Free energy of a lattice gas with plaquette interactions

Each site of the infinite square lattice is empty (0) or occupied (1). Every 2×2 block has Boltzmann weight 1 with no particle, just an adjacent pair or four particles; 2 with just a diagonal pair or three particles; and is otherwise forbidden. Bound κ = lim Z^(1/N), where Z sums these weights on a rectangle of N sites with free boundaries. The free energy per site is −kT ln κ.

Bounds are rounded outwards (lower ones down, upper ones up), and the gaps between them come from the printed numbers.

Let λₙ and μₙ be the growth factors of Z per row on an open strip and on a cylinder, with rows of n sites. Building Z column by column instead uses a matrix S that is symmetric, because the weights are mirror symmetric. Rayleigh's principle for S, with half of a strip as trial vector, gives κ^(n−m) ≥ λₙ/λₘ for odd m < n, and tr Sⁿ gives κⁿ ≤ μₙ for even n (Calkin–Wilf).

Each growth factor is the top eigenvalue of a transfer matrix T. Rows equivalent under spatial symmetry form one class. Entry (i, j) sums the weights of all rows of class j that can follow one of class i. Rows that are forbidden, or that nothing can follow, are left out.

Strip of 1, on 0, 1: T = [1 1; 1 1], so λ₁ = 2.
Strip of 2, on 00, 01, 11: T = [1 0 1; 0 3 2; 1 4 1] has the characteristic factor x³ − 5x² − 2x + 8, so λ₂ ≈ 5.0839.
Cylinder of 2, joined both ways round, on 00, 01, 11: T = [1 0 1; 0 5 4; 1 8 1] has the characteristic factor x³ − 7x² − 22x + 32, so μ₂ ≈ 9.0417.
Strip of 3, on 000, 001, 010, 011, 101, 111: T = [1 0 0 0 0 1; 0 1 0 2 0 2; 0 0 1 4 4 4; 0 2 2 5 4 2; 0 0 4 8 1 4; 1 4 4 4 4 1] maps (2, 8, 25, 26, 31, 27) to (29, 114, 361, 374, 447, 389), so 114/8 ≤ λ₃ ≤ 29/2. Numerically, λ₃ ≈ 14.403.
Cylinder of 3, on 000, 001, 011, 111: T = [1 0 0 1; 0 1 4 4; 0 4 17 4; 1 12 12 1] maps (2, 18, 52, 41) to (43, 390, 1120, 883), so 43/2 ≤ μ₃ ≤ 390/18. Numerically, μ₃ ≈ 21.550.
Strip of 4, on 0000, 0001, 0010, 0011, 0101, 0110, 0111, 1001, 1011, 1111: T = [1 0 0 0 0 0 0 0 0 1; 0 1 0 0 0 0 2 0 0 2; 0 0 1 2 0 0 2 0 4 4; 0 0 2 3 0 0 4 0 4 2; 0 0 0 0 9 4 12 0 10 8; 0 0 0 0 8 1 4 4 16 4; 0 2 2 4 12 2 5 4 12 2; 0 0 0 0 0 4 8 1 0 4; 0 0 4 4 10 8 12 0 9 4; 1 4 8 4 16 4 4 4 8 1] maps (1, 4, 11, 12, 44, 37, 39, 16, 46, 40) to (41, 162, 457, 478, 1792, 1505, 1571, 636, 1870, 1633), so 636/16 ≤ λ₄ ≤ 457/11. Numerically, λ₄ ≈ 40.602.
Cylinder of 4, on 0000, 0001, 0011, 0101, 0111, 1111: T = [1 0 0 0 0 1; 0 1 0 0 4 4; 0 0 5 0 16 4; 0 0 0 17 40 16; 0 4 16 20 33 4; 1 16 16 32 16 1] maps (3, 25, 68, 237, 208, 193) to (196, 1629, 4440, 15437, 13564, 12596), so 15437/237 ≤ μ₄ ≤ 196/3. Numerically, μ₄ ≈ 65.196.
Cylinder of 6, on 000000, 000001, 000011, 000101, 000111, 001001, 001011, 001111, 010101, 010111, 011011, 011111, 111111: T = [1 0 0 0 0 0 0 0 0 0 0 0 1; 0 1 0 0 0 0 0 0 0 0 0 4 4; 0 0 1 0 0 0 0 4 0 0 0 16 4; 0 0 0 1 4 0 0 0 0 16 0 36 16; 0 0 0 4 5 0 0 16 0 16 0 32 4; 0 0 0 0 0 1 0 8 0 0 16 32 16; 0 0 0 0 0 0 25 20 0 40 32 84 16; 0 0 4 0 16 4 40 33 0 64 16 48 4; 0 0 0 0 0 0 0 0 65 204 48 240 64; 0 0 0 16 16 0 80 64 68 161 80 152 16; 0 0 0 0 0 16 128 32 32 160 129 136 16; 0 4 16 36 32 16 168 48 80 152 68 65 4; 1 24 24 96 24 48 192 24 128 96 48 24 1], so μ₆ ≈ 513.84.

Each eigenvalue lies between a Rayleigh quotient and the largest ratio (Tv)ᵢ/vᵢ of a positive vector (Collatz–Wielandt), and what follows uses those enclosures unrounded, or the exact values. The table skips some odd n, takes the best m, and gives the least gap so far in ln κ over the estimated entropy, Δ ≈ 0.455 per site.
n | m | κ ≥ | κ ≤ | gap/Δ | time
2 | 1 | 2.5419 | 3.0070 | 37% | <0.01 s
3 | 1 | 2.6835 | – | 25% | <0.01 s
4 | 3 | 2.8190 | 2.8416 | 1.8% | <0.01 s
5 | 3 | 2.8252 | – | 1.3% | <0.01 s
6 | 5 | 2.8280 | 2.8302 | 0.17% | <0.01 s
8 | 7 | 2.82885 | 2.82909 | 0.019% | <0.01 s
10 | 9 | 2.828953 | 2.828981 | 0.0022% | 0.01 s
12 | 11 | 2.8289649 | 2.8289681 | 0.00025% | 0.04 s
14 | 13 | 2.82896623 | 2.82896661 | 3.0×10⁻⁵% | 0.2 s
16 | 15 | 2.828966382 | 2.828966429 | 3.7×10⁻⁶% | 0.7 s

Parity matters here: λ₃/λ₂ = 2.8330 exceeds κ and μ₃^(1/3) = 2.783 is below κ.

Altogether 1.039911408 ≤ ln κ ≤ 1.039911426. With all weights raised to the powers 1 ∓ 0.0005, μ₁₆ gives κ ≤ 2.828139755 and κ ≤ 2.829793422. As ln κ is convex in that power, chords to κ ≥ 2.828966382 bound its slope, the mean log weight per site: 0.58448 ≤ ⟨ln w⟩ ≤ 0.58461. So the entropy has 0.45530 ≤ ln κ − ⟨ln w⟩ ≤ 0.45544.